Masses 1 and 4 with charges 1 and 1 in a 2D trap, at coupling 0.2

In the 2D continuum (ħ = 1), with no exchange symmetry imposed,
H = p₁²/2 + p₂²/8 + r₁²/2 + r₂²/2 + 0.2/r₁₂.
Bound the lowest energy E.

Final and intermediate bounds are rounded outwards (lower ones down, upper ones up), with their coefficients rounded in the safe direction. Gaps come from the printed bounds.

1. No repulsion. Dropping the positive repulsion leaves independent oscillators, so E ≥ (1 + 1/2) = 1.5.

2. Tangents. By convexity in r², g/r ≥ 3g/(2d) − gr²/(2d³):
d = 1.3: 0.2/r₁₂ ≥ 0.23076 − 0.092r₁₂²/2
The potential is then at least 0.23076 + Σ Kᵢⱼrᵢ·rⱼ/2, with K = [0.908, 0.092; 0.092, 0.908].

3. A sum of squares. For symmetric B and the mass matrix M, Σ ‖(∇ⱼ + (Br)ⱼ)ψ‖²/(2mⱼ) ≥ 0 says that the kinetic energy plus r·BM⁻¹Br/2 is at least Σ Bᵢᵢ/mᵢ. B = [0.94, 0.06; 0.06, 1.89] leaves
K − BM⁻¹B = [0.0235, 0.00725; 0.00725, 0.011375],
which is diagonally dominant, hence nonnegative. Dropping it, E ≥ 0.23076 + (0.94 + 1.89/4) ≥ 1.6432.

4. A Gaussian trial state. In exp(−r·Cr/20), ⟨pᵢ²⟩ = Cᵢᵢ/10, and each Cartesian component has the covariance 5C⁻¹. A component of rᵢⱼ has the variance σ² = 5(C⁻¹ᵢᵢ + C⁻¹ⱼⱼ − 2C⁻¹ᵢⱼ), and ⟨1/rᵢⱼ⟩ = √(π/2)/σ. Take C = [9, 1; 1, 18], whose leading minors are 9, 161, with C⁻¹ = [18, −1; −1, 9]/161.
Kinetic energy: 0.05(9 + 18/4) = 0.675
Trap: 5(18 + 9)/161 ≤ 0.83851
Repulsion: √(16.1π)·(0.2/√29) ≤ 0.26414
So E ≤ 0.675 + 0.83851 + 0.26414 ≤ 1.7777.

Result: 1.6432 ≤ E ≤ 1.7777. The gap is 48.4% of the trial energy's rise above step 1, 0.2777.

Second case. With no exchange symmetry imposed,
H = p₁²/2 + p₂²/8 + r₁²/2 + r₂²/2 + 0.5/r₁₂.

1. No repulsion. As in the last case.

2. Tangents. By convexity in r², g/r ≥ 3g/(2d) − gr²/(2d³):
d = 1.4: 0.5/r₁₂ ≥ 0.53571 − 0.183r₁₂²/2
The potential is then at least 0.53571 + Σ Kᵢⱼrᵢ·rⱼ/2, with K = [0.817, 0.183; 0.183, 0.817].

3. A sum of squares. B = [0.89, 0.14; 0.14, 1.77] leaves
K − BM⁻¹B = [0.02, −0.00355; −0.00355, 0.014175],
which is diagonally dominant, hence nonnegative. Dropping it, E ≥ 0.53571 + (0.89 + 1.77/4) ≥ 1.8682.

4. A Gaussian trial state. Take C = [8, 2; 2, 16], whose leading minors are 8, 124, with C⁻¹ = [16, −2; −2, 8]/124.
Kinetic energy: 0.05(8 + 16/4) = 0.6
Trap: 5(16 + 8)/124 ≤ 0.96775
Repulsion: √(12.4π)·(0.5/√28) ≤ 0.58977
So E ≤ 0.6 + 0.96775 + 0.58977 ≤ 2.1576.

Result: 1.8682 ≤ E ≤ 2.1576. The gap is 44.0% of the trial energy's rise above step 1, 0.6576.

Third case. With no exchange symmetry imposed,
H = p₁²/2 + p₂²/8 + r₁²/2 + r₂²/2 + 1/r₁₂.

1. No repulsion. As in the last case.

2. Tangents. By convexity in r², g/r ≥ 3g/(2d) − gr²/(2d³):
d = 1.5: 1/r₁₂ ≥ 1 − 0.297r₁₂²/2
The potential is then at least 1 + Σ Kᵢⱼrᵢ·rⱼ/2, with K = [0.703, 0.297; 0.297, 0.703].

3. A sum of squares. B = [0.82, 0.24; 0.24, 1.6] leaves
K − BM⁻¹B = [0.0162, 0.0042; 0.0042, 0.0054],
which is diagonally dominant, hence nonnegative. Dropping it, E ≥ 1 + (0.82 + 1.6/4) = 2.22.

4. A Gaussian trial state. Take C = [8, 3; 3, 14], whose leading minors are 8, 103, with C⁻¹ = [14, −3; −3, 8]/103.
Kinetic energy: 0.05(8 + 14/4) = 0.575
Trap: 5(14 + 8)/103 ≤ 1.0680
Repulsion: √(10.3π)·(1/√28) ≤ 1.0751
So E ≤ 0.575 + 1.0680 + 1.0751 ≤ 2.719.

Result: 2.22 ≤ E ≤ 2.719. The gap is 40.9% of the trial energy's rise above step 1, 1.219.